Raising a lower bound a few operators at a time: the out-of-plane π electrons of ketene with its C1–C2 bond stretched to 1.50 Å

Ketene (C₂H₂O, SMILES C=C=O, with its heavy atoms numbered from the left), with its C1–C2 bond stretched from 1.29 to 1.50 Å. Bond lengths in Å: C2–O 1.16. We keep 4 electrons in 3 localized RHF/cc-pVDZ orbitals, and freeze the other 18. Filled in the mean field: 1 = π(C2–O), 2 = π(C1–C2). Empty: 3 = π*(C1–C2–O).

Let a_p and b_p remove an up and a down electron from orbital p, and E_pq = a_p†a_q + b_p†b_q. Then H = Σ h_pq E_pq + ½ Σ (pq|rs) (E_pq E_rs − δ_qr E_ps) is defined by these rounded integrals, with h_pq = h_qp and (pq|rs) = (qp|rs) = (rs|pq). Any others are set to zero. That can drop small repulsion integrals. With that and the rounding, this H is only a model of the active space. Energies are in millihartree.
h11 = −1813, h22 = −1327, h33 = −1237, h12 = −107, h13 = −48, h23 = 125
(11|11) = 692, (11|22) = 261, (11|33) = 428, (22|22) = 449, (22|33) = 406, (33|33) = 488
(12|12) = 13, (13|13) = 92, (23|23) = 109
(11|12) = 9, (11|13) = 131, (11|23) = −92, (22|13) = −58, (22|23) = 41, (33|12) = 23, (33|13) = −27, (33|23) = −54
(12|13) = −17, (12|23) = −32

E₀ is the lowest energy of this finite-basis H for N↑ = 2 up and N↓ = 2 down electrons. Write u_p = a_p†a_p and d_p = b_p†b_p for the occupations. ⟨H⟩ is linear in the moments, the expectation values of normal-ordered products, which make up the reduced density matrices (RDMs). As H is real, we can take the state to be real, so that a product and its adjoint have the same moment. We also average every state over exchanging up and down, so that ⟨d1⟩ = ⟨u1⟩ and so on. Minimizing ⟨H⟩ over all values of the moments that meet a chosen set of necessary conditions is a semidefinite program, and gives a lower bound (the variational 2-RDM method, or bootstrap).

The N-representability conditions that we impose are:
- Sum rules: ⟨(N↑ − 2)X⟩ = ⟨(N↓ − 2)X⟩ = 0, where X is 1, a_p†a_q or b_p†b_q.
- Products of occupations have the moments of some probability distribution over determinants. Any other moment has the box bounds ±0.5.
- The square O†O has ⟨O†O⟩ ≥ 0 for every real combination O of the operators in a chosen basis, so that their moment matrix ⟨A†B⟩ is positive semidefinite. It has a block for each way of changing N↑ and N↓, up to exchanging them: a†a (with b†b and 1), a†b, aa, ba, a†a†, a†b†, a and a†. Complete blocks give the P (pair), Q (hole pair) and G (particle–hole) conditions. With only two holes, Q alone would already be exact.

This H is small enough to diagonalize, so we do that first. To make a trial state, we take the main kets of the exact lowest state, and optimize and round their amplitudes. This trial state, which we don't normalize, gives an upper bound. In its kets, pq creates the singlet pair a_p†b_q† + a_q†b_p†, and pp creates a_p†b_p†.
ψ = 100|11 22⟩ − 15|11 33⟩ − 7|22 33⟩ − 3|11 23⟩ − 2|12 33⟩
Its energy is U ≈ −4143.921, and its correlation energy, counted from its first ket, is 23. The orbitals hold 1.99, 1.95 and 0.06 electrons. By the gap we mean U minus the lower bound, and by a gain or loss a rise or fall of the lower bound. We also solve with complete blocks beforehand, and use that bound and E₀ to judge our progress and decide when to stop.

We start with these operators in the basis:
Complete blocks: aa, ba
The bound is then −4435.0.

At each step we look for single operators or small groups that would rule out the current minimizer, and shortlist them, mainly by cheap estimates that use ψ. We try each candidate by solving again, and keep the one that raises the bound most per operator. Those that we show or work through are picked afterwards: the winner, and a sample that favours large gains and violations. Choices are made before rounding, and ties or very near ties are broken arbitrarily. Gains, losses and computed bounds follow from the rounded gaps, so a very small gain or loss shows as zero. Moments, matrix entries, weights and other diagnostics are each rounded from unrounded values, so they can disagree in the last digits, or show as zero when small. Numbers are computed in floating point unless they are called proved. Proved bounds are rounded outwards, and the windows between them come from the printed numbers, as do percentages. By the minimizer we mean the optimal moments, taken near their analytic centre if they aren't unique.

The dual solution is a certificate: it writes ⟨H⟩ as the bound plus nonnegative terms, such as weighted squares. A term's slack is its value in ψ, so the slacks add up to the gap and show where the bound, or ψ, falls short. In a tight certificate, an operator's square can therefore have a large weight only if the operator nearly annihilates ψ. A certificate's split into squares isn't unique, so squares that we quote in different places can come from different splits. If a square averages to −v at the minimizer, forcing it up to zero should raise the bound by about kv²/2, where k is its stiffness. A new operator often gains more than that, since it allows other squares too. One extra solve gives the stiffness of every square: 1/k = gᵀ(∇²Φ)⁻¹g, where g is the gradient of that average with respect to the independent moments, and Φ = −μ Σ log det is the interior-point solver's barrier, summed over the blocks and scalar inequalities, at the central path's point with μ = gap/200. These estimates can be a poor guide, so we leave them out of a step's table, or its set of worked examples, if that has an estimate far above the gap.

Step 1. The gap is 291.1. We try 22 candidates, and show 7.
Terms with most slack, taking at most one from each block: the square of b3a1 + b1a3 + 0.77 b3a2 + 0.77 b2a3 + … with weight 78 has 136.
The off-diagonal moments that lower the minimizer's energy most, relative to ψ, are ⟨d1a1†a3⟩ = −0.45 (0.00 in ψ; coefficient 524 in ⟨H⟩, counting every term with this moment), ⟨d1a2†a3⟩ = 0.34 (−0.02 in ψ; coefficient −368 in ⟨H⟩) and ⟨d2a1†a3⟩ = 0.31 (0.00 in ψ; coefficient −232 in ⟨H⟩).
add | lowest eigenvector of the enlarged matrix | eigenvalue −v | eigenvector's square in ψ | k | kv²/2 | gain
a1†a3, d1 | 0.9 a1†a3 + 0.4 d1 | −0.17 | 0.13 | 1900 | 27 | 18.6
a1†b1, a1†b2 | 0.7 a1†b2 − 0.7 a1†b1 | −0.44 | 0.001 | 210 | 20 | 9.8
a1†b1, a1†b2, a1†b3 | 0.7 a1†b1 − 0.5 a1†b2 − 0.5 a1†b3 | −0.68 | 0.002 | 370 | 86 | 141.9
a1†b1, a1†b3 | 0.7 a1†b1 − 0.7 a1†b3 | −0.42 | 0.003 | 1500 | 132 | 84.1
a1†b1†, a1†b3† | 0.7 a1†b1† + 0.7 a1†b3† | −0.42 | 0.002 | 1900 | 168 | 132.7
a1†b1†, a2†b2† | 0.7 a1†b1† + 0.7 a2†b2† | −0.48 | 0.023 | 64 | 7.4 | 4.2
a1†b1†, a3†b1† | 0.7 a1†b1† + 0.7 a3†b1† | −0.42 | 0.002 | 1900 | 168 | 132.7
We keep a1†b1† and a1†b3†. Since a1†b1† puts an electron into the nearly full π(C2–O), it nearly annihilates ψ, and its square averages to only 0.0048 there. The new certificate has a1†b1† in the square of a1†b1† + 0.55 a1†b3†, with weight 488.

Step 2. The gap is 158.4. We try 22 candidates, and show 10.
Terms with most slack: the square of b3a2 + b2a3 + 0.83 b2a2 + 0.49 b3a3 + … with weight 91 has 64.
Off the diagonal, the energy is lowered most by ⟨d1a2†a3⟩ = 0.35 (−0.02 in ψ; coefficient −368 in ⟨H⟩), ⟨a1†b1†b3a3⟩ = −0.32 (−0.07 in ψ; coefficient 184 in ⟨H⟩) and ⟨u1a2†a3⟩ = 0.13 (−0.02 in ψ; coefficient −300 in ⟨H⟩).
The minimizer has ⟨a1†b1†b2a2⟩ = 0.30 (0.01 in ψ; coefficient 26 in ⟨H⟩), ⟨d2a1†a2⟩ = 0.30 (0.00 in ψ; coefficient 0 in ⟨H⟩), ⟨d1a1†a2⟩ = −0.11 (0.00 in ψ; coefficient 36 in ⟨H⟩), ⟨u1⟩ = 0.96, ⟨u2⟩ = 0.85, ⟨u1d1⟩ = 0.92, ⟨u1d2⟩ = 0.85, ⟨u2d2⟩ = 0.81 and ⟨a1†a2⟩ = 0.08. For O = a1†b1† − 0.9 a2†b2† + 0.8 a2†b1†,
⟨O†O⟩ = [1 − 2⟨u1⟩ + ⟨u1d1⟩] + 0.81[1 − 2⟨u2⟩ + ⟨u2d2⟩] + 0.64[1 − ⟨u1⟩ − ⟨u2⟩ + ⟨u1d2⟩] − 1.8⟨a1†b1†b2a2⟩ + 1.6[⟨d1a1†a2⟩ − ⟨a1†a2⟩] − 1.44[⟨d2a1†a2⟩ − ⟨a1†a2⟩] = 0.00 + 0.09 + 0.03 − 0.54 − 0.30 − 0.32 = −1.04, against 0.01 in ψ.
Adding a2†b1† and a2†b2† would give the enlarged matrix the lowest eigenvalue −0.50, whose eigenvector's square has stiffness 100, which suggests a gain of 13. They gain 23.9, and separately they gain 13.2 and 12.5.
Other candidates:
add | eigenvector | −v | in ψ | k | kv²/2 | gain
a1†a2, b1†b2 | 0.7 a1†a2 + 0.7 b1†b2 | −0.46 | 0.006 | 59 | 6.2 | 2.9
a1†b1, a1†b2, a2†b2 | 0.6 a2†b2 − 0.6 a1†b1 + 0.5 a1†b2 | −0.65 | <0.001 | 110 | 23 | 13.9
a1†b2, a1†b3 | 0.7 a1†b2 + 0.7 a1†b3 | −0.21 | 0.005 | 4800 | 106 | 56.9
a1†b2† | 0.7 a1†b2† − 0.6 a1†b3† + 0.5 a1†b1† | −0.28 | <0.001 | 550 | 22 | 69.8
a1†b2†, a2†b1† | 0.7 a1†b2† + 0.6 a2†b1† + 0.4 a1†b1† − 0.07 a1†b3† | −0.58 | <0.001 | 120 | 20 | 72.4
a1†b2†, a2†b2† | 0.6 a1†b1† + 0.6 a1†b2† − 0.5 a2†b2† − 0.1 a1†b3† | −0.43 | 0.002 | 67 | 6.2 | 87.1
a2†b2† | 0.7 a1†b1† − 0.6 a2†b2† + 0.3 a1†b3† | −0.29 | 0.002 | 56 | 2.4 | 12.5
a3†b1† | 0.7 a1†b3† + 0.7 a3†b1† | −0.057 | 0 | 810 | 1.3 | 1.7
a3†b3† | 0.9 a1†b1† + 0.3 a3†b3† − 0.1 a1†b3† | −0.12 | 0.069 | 780 | 5.6 | 7.5
We keep a1†b2†, which puts a pair into π(C2–O) and π(C1–C2). Since a1†b2† puts an electron into the nearly full π(C2–O), it nearly annihilates ψ, and its square averages to only 0.0004 there. The new certificate has a1†b2† in the square of a1†b3† − 0.51 a1†b2† − 0.07 a1†b1†, with weight 393, and its cross terms with a1†b2† supply 403 of the coefficient 500 of ⟨a2†a3⟩ in ⟨H⟩.

Step 3. The gap is 88.6. We try 22 candidates, and show 7.
Slack in each block or other part of the certificate, leaving out any that rounds to zero: box bounds 2, determinants 1, aa 3, ba 80, a†b† 3.
Terms with most slack: the square of b3a2 + b2a3 + 0.92 b3a1 + 0.92 b1a3 + … with weight 48 has 33.
Off the diagonal, the energy is lowered most by ⟨a1†b1†b3a3⟩ = −0.33 (−0.07 in ψ; coefficient 184 in ⟨H⟩), ⟨a2†b2†b3a3⟩ = −0.36 (−0.15 in ψ; coefficient 218 in ⟨H⟩), ⟨a1†a2⟩ = 0.11 (0.00 in ψ; coefficient −428 in ⟨H⟩) and ⟨d1a2†a3⟩ = 0.05 (−0.02 in ψ; coefficient −368 in ⟨H⟩).
The minimizer has ⟨u1d1⟩ = 0.76 (0.99 in ψ), ⟨a1†b1†b3a3⟩ = −0.33 (−0.07 in ψ; coefficient 184 in ⟨H⟩), ⟨u1⟩ = 0.879, ⟨u3⟩ = 0.21 and ⟨u3d3⟩ = 0.19. For O = a1†b1† + 0.4 a3†b3†,
⟨O†O⟩ = [1 − 2⟨u1⟩ + ⟨u1d1⟩] + 0.16[1 − 2⟨u3⟩ + ⟨u3d3⟩] + 0.8⟨a1†b1†b3a3⟩ = 0.002 + 0.123 − 0.264 = −0.139, against 0.11 in ψ.
Adding a3†b3† would give eigenvalue −0.13 and stiffness 930, so we expect 7.9. It gains 10.6.
Other candidates:
add | eigenvector | −v | in ψ | k | kv²/2 | gain
a1†a2, a2†a1, b2†b1 | 0.7 b2†b1 + 0.5 a2†a1 − 0.5 a1†a2 | −0.61 | 0.012 | 23 | 4.3 | 3.5
a3†a2, b2†b3 | 0.9 b2†b3 + 0.4 a3†a2 | −0.063 | 0.065 | 3100 | 6.2 | 5.1
a1†b2, a2†b2 | 0.8 a1†b2 + 0.7 a2†b2 | −0.17 | 0.002 | 1000 | 14 | 10.3
a2†b1† | 0.7 a2†b1† + 0.7 a1†b2† − 0.2 a1†b3† + 0.06 a1†b1† | −0.42 | 0.001 | 16 | 1.4 | 2.6
a2†b2† | 0.7 a2†b2† − 0.7 a1†b1† − 0.1 a1†b2† − 0.1 a1†b3† | −0.52 | 0.004 | 73 | 10 | 17.3
a2†b3† | 0.7 a2†b3† + 0.7 a1†b3† + 0.2 a1†b1† − 0.1 a1†b2† | −0.21 | <0.001 | 1100 | 24 | 19.4
We keep a2†b3†, which puts a pair into π(C1–C2) and π*(C1–C2–O).

Step 4. The gap is 69.2. We try 22 candidates, and show 9.
The minimizer has ⟨a1†b2†b1a2⟩ = −0.5 (0.00 in ψ; coefficient 26 in ⟨H⟩), ⟨u1⟩ = 0.89, ⟨u2⟩ = 0.92 and ⟨u1d2⟩ = 0.89. For O = a1†b2† + a2†b1†,
⟨O†O⟩ = 2[1 − ⟨u1⟩ − ⟨u2⟩ + ⟨u1d2⟩] + 2⟨a1†b2†b1a2⟩ = 0.16 − 1.00 = −0.84, against 0.002 in ψ.
Adding a2†b1† would give eigenvalue −0.44 and stiffness 500, so we expect 48. It gains 14.9.
Other candidates:
add | eigenvector | −v | in ψ | k | kv²/2 | gain
a2†a1, b2†b1 | 0.7 a2†a1 + 0.7 b2†b1 | −0.42 | 0.023 | 460 | 41 | 6.0
a1†b1, a2†b2 | 0.7 a2†b2 − 0.7 a1†b1 | −0.41 | 0.001 | 460 | 39 | 5.8
a1†b2, a2†b1 | 0.7 a2†b1 + 0.7 a1†b2 | −0.42 | 0.004 | 58 | 5.1 | 3.4
a2†b1, a2†b2 | 0.9 a2†b1 − 0.5 a2†b2 | −0.029 | 0.015 | 5900 | 2.5 | 2.3
a2†b1, a2†b3 | 0.9 a2†b1 + 0.4 a2†b3 | −0.020 | 0.022 | 6000 | 1.2 | 1.1
a2†b3, a3†b2 | 0.9 a2†b3 − 0.4 a3†b2 | −0.059 | 0.049 | 4700 | 8.2 | 6.4
a2†b2† | 0.7 a2†b2† − 0.7 a1†b1† − 0.2 a1†b3† + 0.1 a2†b3† + … | −0.46 | 0.003 | 70 | 7.4 | 26.9
a3†b2† | 0.7 a3†b2† + 0.5 a1†b3† + 0.4 a2†b3† − 0.3 a1†b2† + … | −0.12 | 0.001 | 2200 | 16 | 19.8
We keep a2†b2†, which puts a pair into π(C1–C2). The new certificate has a2†b2† in the square of a2†b2† + 0.92 a1†b2† + 0.76 a2†b3† − 0.7 a1†b3† + …, with weight 107, and its cross terms with a2†b2† supply −195 of the coefficient −428 of ⟨a1†a2⟩ in ⟨H⟩.

In tables, O combines the new operators, and perhaps some already in the basis, so that its square has a negative average at the minimizer.

Step 5. The gap is 42.3. We try 19 candidates, and show 9.
Terms with most slack: the square of b3a3 − 0.52 b3a1 − 0.52 b1a3 + 0.22 b2a2 + … with weight 173 has 13; 19(0.5 + ⟨a1†b2†b1a2⟩) has 10.
Off the diagonal, the energy is lowered most by ⟨a2†a3⟩ = −0.08 (−0.02 in ψ; coefficient 500 in ⟨H⟩), ⟨a1†b1†b3a3⟩ = −0.19 (−0.07 in ψ; coefficient 184 in ⟨H⟩), ⟨a2†b2†b3a3⟩ = −0.22 (−0.15 in ψ; coefficient 218 in ⟨H⟩) and ⟨a1†a2⟩ = 0.036 (0.004 in ψ; coefficient −428 in ⟨H⟩).
The minimizer has ⟨a1†b2†b1a2⟩ = −0.5 (0.00 in ψ; coefficient 26 in ⟨H⟩), ⟨u2⟩ = 0.92 and ⟨u1u2⟩ = 0.90. For O = a1†a2 + b1†b2,
⟨O†O⟩ = 2[⟨u2⟩ − ⟨u1u2⟩] + 2⟨a1†b2†b1a2⟩ = 0.04 − 1.00 = −0.96, against 0.01 in ψ.
Adding a1†a2 and b1†b2 gains 9.7.
Other candidates:
add | O | ⟨O†O⟩ | in ψ | gain
a1†a3, b3†b1 | a1†a3 + 0.2 b3†b1 | −0.018 | 0.017 | 1.1
a2†a1, b2†b1 | a2†a1 + b2†b1 | −0.84 | 0.047 | 8.4
a3†a1, b1†b3 | b1†b3 + 0.2 a3†a1 | −0.018 | 0.017 | 1.1
a1†b1, a2†b2 | a1†b1 − a2†b2 | −0.95 | 0.002 | 9.6
a1†b2, a3†b3 | a1†b2 − 0.8 a3†b3 | −0.042 | 0.0053 | 2.2
a2†b1† | a1†b2† + a2†b1† | −1.0 | <0.01 | 20.1
a3†b1† | a3†b1† − 0.9 a1†b2† | −0.26 | <0.001 | 18.5
a3†b3† | a1†b1† + 0.7 a2†b2† + 0.4 a3†b3† | −0.10 | 0.049 | 16.1
We keep a2†b1†, which puts a pair into π(C2–O) and π(C1–C2). The new certificate has a2†b1† in the square of a1†b1† + 0.96 a2†b1† + 0.66 a2†b2† + 0.15 a1†b2† + …, with weight 91, and its cross terms with a2†b1† supply all of the coefficient 26 of ⟨a1†b2†b1a2⟩ in ⟨H⟩.

Step 6. The gap is 22.23. We try 19 candidates, and show 7.
Slack by part: ba 18.4, a†b† 3.8.
Terms with most slack: the square of b3a3 + 0.23 b2a2 + 0.2 b1a1 − 0.1 b3a2 + … with weight 461 has 13; the square of a1†b1† + 0.32 a1†b3† + 0.27 a2†b1† + 0.23 a2†b2† + … with weight 483 has 3.9.
The minimizer has ⟨a1†b3†b1a3⟩ = −0.076 (0.00 in ψ; coefficient 184 in ⟨H⟩), ⟨u3d3⟩ = 0.09 (0.03 in ψ), ⟨u1⟩ = 0.97, ⟨u2⟩ = 0.93, ⟨u3⟩ = 0.10, ⟨u1d1⟩ = 0.94, ⟨u2d2⟩ = 0.90, ⟨a1†b2†b1a2⟩ = 0.02 and ⟨a2†b3†b2a3⟩ = −0.04. For O = a3†b3 − 0.9 a1†b1 − 0.5 a2†b2,
⟨O†O⟩ = [⟨u3⟩ − ⟨u3d3⟩] + 0.81[⟨u1⟩ − ⟨u1d1⟩] + 0.25[⟨u2⟩ − ⟨u2d2⟩] + 1.8⟨a1†b3†b1a3⟩ + ⟨a2†b3†b2a3⟩ − 0.9⟨a1†b2†b1a2⟩ = 0.010 + 0.024 + 0.008 − 0.137 − 0.040 − 0.018 = −0.153, against 0.002 in ψ.
Adding a1†b1, a2†b2 and a3†b3 would give eigenvalue −0.072 and stiffness 3700, so we expect 10. They gain 10.97.
Other candidates:
add | eigenvector | −v | in ψ | k | kv²/2 | gain
a1†a3, b1†b3 | 0.7 a1†a3 + 0.7 b1†b3 | −0.043 | 0.0051 | 3300 | 3.1 | 3.67
a1†a3, b1†b3, b2†b3 | 0.7 b1†b3 + 0.7 a1†a3 + 0.3 b2†b3 | −0.062 | 0.0053 | 3000 | 5.8 | 6.75
a1†a3, b1†b3, b3†b1 | 0.8 a1†a3 + 0.6 b1†b3 + 0.2 b3†b1 | −0.065 | 0.012 | 2500 | 5.3 | 6.76
a1†b1, a3†b3 | 0.7 a3†b3 − 0.7 a1†b1 | −0.055 | 0.0007 | 4300 | 6.5 | 7.34
a3†b1† | 0.7 a3†b1† + 0.6 a1†b3† + 0.3 a2†b3† − 0.09 a1†b2† + … | −0.081 | <0.0001 | 2900 | 10 | 11.68
a3†b3† | 0.7 a1†b1† + 0.6 a2†b2† + 0.3 a3†b3† + 0.2 a1†b2† + … | −0.072 | 0.022 | 4000 | 10 | 15.08
We keep a3†b3†, which puts a pair into π*(C1–C2–O). To see why a2†b2† and a3†b3† go together, note that a2†b2†|11 33⟩ = a3†b3†|11 22⟩. These kets have amplitudes −15 and 100 in ψ, so they cancel in a2†b2† + 0.15 a3†b3†. Its square averages to 0 in ψ, against 0.022 for a2†b2† alone. The new certificate has a3†b3† in the square of a2†b2† + 0.95 a1†b1† + 0.46 a2†b3† + 0.26 a3†b3† + …, with weight 345, and its cross terms with a3†b3† supply 173 of the coefficient 184 of ⟨a1†b1†b3a3⟩ in ⟨H⟩.

Step 7. The gap is 7.15. We try 6 candidates.
Terms with most slack: the square of b3a1 + b1a3 + 0.89 b3a3 + 0.37 b3a2 + … with weight 83 has 4.7; the square of a2†b2† + 0.46 a2†b3† + 0.44 a1†b1† − 0.27 a1†b2† + … with weight 423 has 1.4.
The minimizer has ⟨u3⟩ = 0.052 (0.028 in ψ) and ⟨a1†b3†b2a3⟩ = −0.008 (0.000 in ψ; coefficient 0 in ⟨H⟩). For A = a1†b3† and B = a3†b2†,
⟨A†A⟩ = 1 − ⟨u1⟩ − ⟨u3⟩ + ⟨u1d3⟩ = 0
⟨A†B⟩ = ⟨a1†b3†b2a3⟩ = −0.008, ⟨B†B⟩ = 1 − ⟨u2⟩ − ⟨u3⟩ + ⟨u2d3⟩ = 0.002
So O = A + 0.9B has ⟨O†O⟩ = −0.013, against 0.0007 in ψ.
Adding a3†b2† would give eigenvalue −0.011 and stiffness 24000, so we expect 1.5. It gains 1.83.
Other candidates:
add | eigenvector | −v | in ψ | k | kv²/2 | gain
a1†a3, b1†b3 | 0.7 a1†a3 + 0.7 b1†b3 | −0.036 | 0.0051 | 5100 | 3.3 | 4.07
a1†b1, a3†b3 | 0.7 a1†b1 − 0.7 a3†b3 | −0.042 | 0.0006 | 6200 | 5.5 | 5.63
a1†b2, a3†b3 | 0.8 a3†b3 − 0.6 a1†b2 | −0.0046 | 0.0024 | 26000 | 0.28 | 0.31
a2†b2, a3†b3 | 0.7 a3†b3 − 0.7 a2†b2 | −0.0023 | 0.0019 | 24000 | 0.06 | 0.07
a3†b1† | 0.7 a3†b1† + 0.7 a1†b3† + 0.1 a2†b3† + … | −0.044 | <0.0001 | 5400 | 5.2 | 5.98
We keep a3†b1†, which puts a pair into π(C2–O) and π*(C1–C2–O).

Step 8. The gap is 1.168. We try 6 candidates, and show 3.
Slack by part: ba 0.97, a†b† 0.20.
Terms with most slack: the square of b3a2 + b2a3 + 0.41 b3a3 − 0.16 b3a1 + … with weight 109 has 0.96; the square of a1†b1† − 0.31 a1†b3† + 0.31 a2†b2† − 0.28 a3†b1† + … with weight 538 has 0.20.
The minimizer has ⟨a2†b3†b2a3⟩ = −0.005 (0.001 in ψ; coefficient 218 in ⟨H⟩). For A = a2†b2, B = a3†b3 and C = a3†b2,
⟨A†A⟩ = ⟨u2⟩ − ⟨u2d2⟩ = 0.001
⟨A†B⟩ = −⟨a2†b3†b2a3⟩ = 0.0053, ⟨B†B⟩ = ⟨u3⟩ − ⟨u3d3⟩ = 0.001
⟨A†C⟩ = −⟨d2a2†a3⟩ = 0.028, ⟨B†C⟩ = ⟨a2†a3⟩ − ⟨d3a2†a3⟩ = −0.028, ⟨C†C⟩ = ⟨u2⟩ − ⟨u2d3⟩ = 0.97
So O = A − B − 0.1C has ⟨O†O⟩ = −0.010, against 0.0019 in ψ.
Adding a2†b2, a3†b2 and a3†b3 would give eigenvalue −0.0059 and stiffness 83000, so we expect 1.4, except that a gain can't exceed the gap. They gain 1.073.
Other candidates:
add | eigenvector | −v | in ψ | k | kv²/2 | gain
a2†b2, a3†b3 | 0.7 a3†b3 − 0.7 a2†b2 | −0.0043 | 0.0019 | 44000 | 0.41 | 0.345
a3†b2† | 0.7 a2†b3† + 0.7 a3†b2† − 0.04 a3†b3† + … | −0.0061 | 0.00001 | 83000 | 1.5 | 1.100
We keep a3†b2†, which puts a pair into π(C1–C2) and π*(C1–C2–O).

With 9 operators added, the bound is −4143.989 and the gap is 0.068. We stop here, because little is left to gain in this way.

Completing every block, which gives all of P, Q and G, would leave a gap of 0.068. Adding the T1 and T2 conditions as well, ⟨O†O + OO†⟩ ≥ 0 for every cubic O, would leave 0.068.

For a proof in whole numbers, we take the conditions that we chose, and leave out operators or split blocks wherever that loses little. We then search for whole numbers near their sum-of-squares certificate for 10⟨H⟩, by lattice reduction and simulated annealing. Each Gram matrix Z below is given by its lower triangle. It is positive semidefinite, since in Gaussian elimination every pivot is positive, and so Σ Z_AB ⟨A†B⟩ ≥ 0.

a1†b1†: 13586
a2†b2†: 130 7519
a2†b1†: 610 520 7436
a1†b2†: 610 520 130 7435
a1†b3†: 1590 −320 −170 −370 5055
a3†b1†: 1590 −320 −370 −170 920 5055
a2†b3†: −170 960 −300 −320 750 0 3241
a3†b2†: −170 960 −320 −300 0 750 1090 3241
a3†b3†: 920 1090 0 0 10 10 10 10 230
Pivots: 13586, 7518, 7373, 7372, 4824, 4724, 2952, 2654, 0.02

Sum rules: (N↑ − 2)(920 a1†a2 − 1040 a1†a3 − 3000 a2†a3 − 2080 b1†b2 − 1120 b1†b3 − 2200 b2†b3)
Subtract the averages of all these from 10⟨H⟩. For example, these coefficients of 10⟨H⟩ split as follows:
⟨a2†a3⟩: 5000 = −2400 (a†b†) + 7400 (sum rules)
⟨u1a2†a3⟩: −3000 = −3000 (sum rules)
⟨d1a2†a3⟩: −3680 = −1480 (a†b†) − 2200 (sum rules)
⟨a1†b1†b3a3⟩: 1840 = 1840 (a†b†)
⟨d2a2†a3⟩: 1640 = 3840 (a†b†) − 2200 (sum rules)
⟨a2†b2†b3a3⟩: 2180 = 2180 (a†b†)
The part of the remainder that has only occupations is −52798 + 15893⟨u1⟩ + 9851⟨u2⟩ − 7688⟨u3⟩ + 4960⟨u1u2⟩ + 6720⟨u1u3⟩ − 6666⟨u1d1⟩ − 9651⟨u1d2⟩ − 1550⟨u1d3⟩ + 5940⟨u2u3⟩ − 3029⟨u2d2⟩ + 1638⟨u2d3⟩ + 4650⟨u3d3⟩.
Its values on determinants, each averaged with its image under the exchange of up and down, are −41440 on u1u2d1d2, −41439 on u1u3d1d3, −41436 on u2u3d2d3, −41431 on u1u2d1d3, −41415.5 on u1u3d2d3 and −41205 on u1u2d2d3.
Every other moment cancels.
So E₀ ≥ −41440/10. The computed bound was −4143.989, so this shorter proof gives up 0.011.

With the trial state, we have proved −4144.000 ≤ E₀ ≤ −4143.921, a window of 0.079, or 0.34% of ψ's correlation energy. Our earlier diagonalization gave E₀ ≈ −4143.989, so the lower bound is off by 0.011 and the upper by 0.068.